A ±J spin glass on the Shastry–Sutherland lattice, repeating every 24 sites

The infinite Shastry–Sutherland lattice has sites (1,−2), (−2,−1), (2,1), (−1,2), repeated with periods (6,0) and (0,6), with metric R² = x² + y². Spins σ = ±1 have H = −Σ J σσ′, with bonds on the pairs at R² = 8 and those at 10. The couplings have periods (18,0) and (0,12). A cell's sites are a (1,−2), b (7,−2), c (13,−2), d (−2,−1), e (4,−1), f (10,−1), g (2,1), h (8,1), i (14,1), j (−1,2), k (5,2), l (11,2), m (1,4), n (7,4), o (13,4), p (−2,5), q (4,5), r (10,5), s (2,7), t (8,7), u (14,7), v (−1,8), w (5,8), x (11,8). Two letters name a bond, which may cross into the next cell. Unless listed, J = 1.

Sample 1: J = −1 on ae, as, be, ci, cu, fl, hk, hl, hn, ij, io, kq, rx, tx, uv.
Sample 2: J = −1 on ad, ae, ag, as, cd, fh, fl, io, kq, lr, nt, ou, pv, qw, sv, sw.
Sample 3: J = −1 on ag, di, dj, eg, gj, jp, kn, ms, ou, rt, sw.
Sample 4: J = −1 on ag, bh, cd, hn, jp, mp, ms, nq, nr, nt, qw, rt.

Bound each sample's ground-state energy per cell, E₀, over all configurations of the infinite lattice.

Per cell, E = −S + 2W, where S is the sum of the strengths |J|, and W is that sum over the broken (positive) terms. A loop with a negative product of J is frustrated: it must break a bond. If such loops are weighted so that those through each term add to at most its strength, their total weight is at most W. Those tried here repeat no letter, and loops must close in the infinite lattice.

Sample 1 has S = 60. Its shortest candidates have 3 terms (aeg, asv, bew, cdi, cux, dij, ilo, knq, puv), and the best weights give W ≥ 8. Breaking ae, as, be, cu, di, il, kn, pu in every cell would pay for these, but gives bfxt no break. Allowing up to 4, 5, 6 terms (19, 45, 111 candidates) gives 9, 59/6, 10.
The certificate puts weight 1 on knq; 1/2 on asv, aeg, bew, cux, cdi, dij, puv, ilro, orxu, adjge, bhfxt, bfcxt, cdvpu, cfloi, ijpol, agkews, bfxrtw, mpouvs. So E₀ ≥ −60 + 2·10 = −40.
Setting σ = −1 only on b, c, f, h, x breaks ae, as, bt, bw, cd, ij, io, kq, uv, ux, so W = 10 and E₀ = −40. The shortest loops proved 80% of W.

Sample 2 has S = 60. Its shortest candidates have 3 terms (adv, bfh, cdi, ilo, knq, lor, nrt, opu, puv), and the best weights give W ≥ 7. Breaking ad, bf, cd, kn, lo, nr, pu in every cell would pay for these, but gives aews no break. Allowing up to 4, 5, 6 terms (21, 43, 105 candidates) gives 9, 59/6, 10.
The certificate puts weight 1 on adv, cdi, ilo, knq, nrt, puv, aews, orxu, bekhf, bhlfxt. So E₀ ≥ −60 + 2·10 = −40.
Setting σ = −1 only on a, b, c, f, r, t, u, v, w, x breaks be, bh, ci, dv, ew, io, kq, nr, or, pu, so W = 10 and E₀ = −40. The shortest loops proved 70% of W. A ground state can break terms with spare strength only at zero density, and here these are ag, bw, cf, cu, cx, dj, eg, gj, gk, gm, hn, ij, jm, jp, lr, mp, mq, ms, op, qs, qw, sv, tw.

Sample 3 has S = 60. Its shortest candidates have 3 terms (cdi, egk, gjm, hkn, jmp, knq, mqs, nrt, opu, qsw, rtx), and the best weights give W ≥ 7. Breaking cd, eg, jm, kn, op, qs, rt in every cell would pay for these, but gives aews no break. Allowing up to 4, 5 terms (19, 45 candidates) gives 9, 10.
The certificate puts weight 1/2 on gjm, hkn, jmp, knq, mqs, nrt, opu, qsw, rtx, aews, aekg, adjg, cdji, ijpo, mpvs, orxu, begkh, cidvu, cdilf, egmqk. So E₀ ≥ −60 + 2·10 = −40.
Setting σ = +1 only on g breaks di, dj, gk, gm, jp, kn, ms, ou, rt, sw, so W = 10 and E₀ = −40. The shortest loops proved 70% of W.

Sample 4 has S = 60. Its shortest candidates have 3 terms (aeg, bfh, cdi, hkn, knq, mqs, nrt, qsw, rtx), and the best weights give W ≥ 6. Breaking ae, bf, cd, kn, qs, rt in every cell would pay for these, but gives adjg no break. Allowing up to 4, 5, 6 terms (17, 41, 103 candidates) gives 8, 25/3, 9.
The certificate puts weight 1 on aeg, bfh, hkn, mqs, rtx, cdvu, nqwt, dioupj, ijmpol. So E₀ ≥ −60 + 2·9 = −42.
Setting σ = +1 only on n breaks ag, bh, cd, jp, kn, mp, ms, qw, rt, so W = 9 and E₀ = −42. The shortest loops proved 67% of W.

All this took 0.5 s, with the cell's loops already listed.